Heat-bath dynamics of an Ising chain with second-neighbour coupling

Each site of an infinite chain has a spin + or −. A configuration's weight has a factor 1/2 for each pair of equal neighbours, 1/2 for each equal pair at distance 2 and 2 for each + spin. At rate 1 each site is redrawn given all the others. Bound the generator's gap Δ in equilibrium.

All bounds are rounded outwards (lower ones down, upper ones up). The percentage width comes from the printed bounds, as does the percentage after “at least”, which is rounded down.

Minus the generator is H = Σhᵢ, with projectors hᵢ = 1 − (conditional average over site i). In each context, with a dot for that site, the odds of +:− are
1:8 in ++·++
1:2 in ++·+− ++·−+ +−·++ −+·++
2:1 in ++·−− +−·+− +−·−+ −+·+− −+·−+ −−·++
8:1 in +−·−− −+·−− −−·+− −−·−+
32:1 in −−·−−

Path coupling gives Δ ≥ κ if a one-site difference between two copies always heals faster, by κ, than it spreads. It spreads to a neighbour at the difference of that neighbour's two flip rates. The worst contexts, one for each net rate:
context | healing rate | spreading rates at offsets −2,−1,1,2 | net
++++·+++− | 1 | 2/9, 2/9, 2/9, 1/3 | 0
++−−·+−−+ | 1 | 1/3, 1/3, 8/99, 1/3 | −8/99
++++·++−+ | 1 | 2/9, 2/9, 1/3, 1/3 | −1/9
++++·−−++ | 1 | 2/9, 1/3, 1/3, 1/3 | −2/9
+++−·−+++ | 1 | 1/3, 1/3, 1/3, 1/3 | −1/3
So it fails.

H² is H plus anticommutators, and only nearby ones can be negative. They obey {hᵢ,hⱼ} ≥ −c(hᵢ + hⱼ), with c the largest canonical correlation below 1 between the two sites, given the rest. The leading cases at each distance, one for each nonzero value:
context | joint weights | c²
++··++ | [[1,8], [8,16]] | 48²/(9·24·9·24) = 4/81
++··+− | [[1,2], [8,4]] | 12²/(3·12·9·6) = 2/27
++··−+ | [[1,2], [2,1]] | 3²/(3·3·3·3) = 1/9
+−··−− | [[64,8], [32,1]] | 192²/(72·33·96·9) = 16/891
−−··−− | [[256,32], [32,1]] | 768²/(288·33·288·33) = 64/9801
++·+·++ | [[1,8], [8,16]] | 48²/(9·24·9·24) = 4/81
++·+·+− | [[1,2], [8,4]] | 12²/(3·12·9·6) = 2/27
++·−·++ | [[1,2], [2,1]] | 3²/(3·3·3·3) = 1/9
++·−·−− | [[16,2], [32,1]] | 48²/(18·33·48·3) = 8/297
+−·−·−− | [[64,8], [32,1]] | 192²/(72·33·96·9) = 16/891
−−·−·−− | [[256,32], [32,1]] | 768²/(288·33·288·33) = 64/9801
So c ≤ 1/3 and 1/3 at distances 1 and 2: H² ≥ (1 − 2Σc)H has coefficient −1/3 and fails.

The transfer matrix on ++, +−, −+, −− is [[2,4,0,0], [0,0,4,2], [4,2,0,0], [0,0,8,1]]/4. From 16x⁴ − 12x³ − 6x² − 18x − 9 = 0 its top eigenvalue is 1.580, with left vector (1, 0.9746, 1.080, 0.3663) and right (1, 1.080, 0.9746, 1.465). Unrounded, these give P(+++) = 0.087, P(++−) = 0.188, P(+−+) = 0.165, P(+−−) = 0.124, P(−++) = 0.188, P(−+−) = 0.101, P(−−+) = 0.124, P(−−−) = 0.023.

Upper bounds. A test function Σₓe^(ikx)uₓ gives Δ ≤ f/S, its Dirichlet form over its variance, per site. Below, [w] is 1 where the string w occurs and 0 elsewhere. For u = spin at k = π/2, f sums probability × rate × |change|² over one direction of each move that contributes: ++(−→+)++ 0.06956 × 1/9 × 4; ++(−→+)+− 0.03758 × 1/3 × 4; ++(−→+)−+ 0.06780 × 1/3 × 4; ++(−→+)−− 0.01274 × 2/3 × 4; −+(−→+)++ 0.03758 × 1/3 × 4; −+(−→+)+− 0.02030 × 2/3 × 4; −+(−→+)−+ 0.03662 × 2/3 × 4; −+(−→+)−− 0.006882 × 8/9 × 4; +−(−→+)++ 0.06780 × 1/3 × 4; +−(−→+)+− 0.03662 × 2/3 × 4; +−(−→+)−+ 0.01652 × 2/3 × 4; +−(−→+)−− 0.003104 × 8/9 × 4; −−(−→+)++ 0.01274 × 2/3 × 4; −−(−→+)+− 0.006882 × 8/9 × 4; −−(−→+)−+ 0.003104 × 8/9 × 4; −−(−→+)−− 0.0005834 × 32/33 × 4. S is the Fourier sum of the covariances at all distances, and both come from unrounded values. The best few distinct bounds from each length of string, with k the best multiple of π/2 or π/3 for each u:
u | mean | covariance at distance 0, 1, … | k | S | f | Δ ≤
spin | 0.127 | 0.984, −0.172, −0.263 | π/2 | 1.620 | 0.7466 | 0.461
[++] | 0.275 | 0.199, 0.0115, −0.0479 | π/2 | 0.3336 | 0.2159 | 0.648
[+−] | 0.289 | 0.206, −0.0836, −0.0257 | 2π/3 | 0.372 | 0.248 | 0.667
[++−] | 0.188 | 0.152, −0.0352, −0.0352 | π/2 | 0.2445 | 0.1946 | 0.796
[+−+] | 0.165 | 0.138, −0.0272, 0.00581 | 2π/3 | 0.204 | 0.157 | 0.770
[−++−] | 0.128 | 0.112, −0.0165, −0.0165, 0.0160 | 2π/3 | 0.1777 | 0.1385 | 0.780
Optimizing u on 3, 4, 5, 7, 9 sites (4, 8, 16, 64, 256 parameters, 0.8 s) gives Δ ≤ 0.3959, 0.3954, 0.3948, 0.3948, 0.3948 at k = 7π/12.

Lower bounds. Let εₘ be the least nonzero level of m consecutive terms with the worst fixed boundary. Terms more than 2 apart commute, so their products are ≥ 0, and ‖h‖ ≤ 1. Squaring the block and adding its translates, as Knabe did, then gives Δ ≥ (mεₘ − 2²)/(m − 2), which no length below makes positive. A semidefinite program also finds a γ for which H² − γH splits into positive m-term pieces and positive distant products, so Δ ≥ γ.
m | largest matrix | εₘ ≥ | that boundary | unknowns in the program | γ | seconds
3 | 8 | 0.6778 | +−…−+ | 96 | 0.361 | 0.1
4 | 16 | 0.5513 | +−…−+ | 448 | 0.3858 | 0.2
5 | 32 | 0.5341 | −+…+− | 1920 | 0.3899 | 2
6 | 64 | 0.4944 | +−…−+ | – | not run | 0.06
7 | 128 | 0.4787 | ++…++ | – | not run | 0.2
8 | 256 | 0.4609 | +−…−+ | – | not run | 0.6

So 0.3899 ≤ Δ ≤ 0.3948, a width of 1.2% of the upper bound. The level ε₈ exceeds Δ by at least 16%.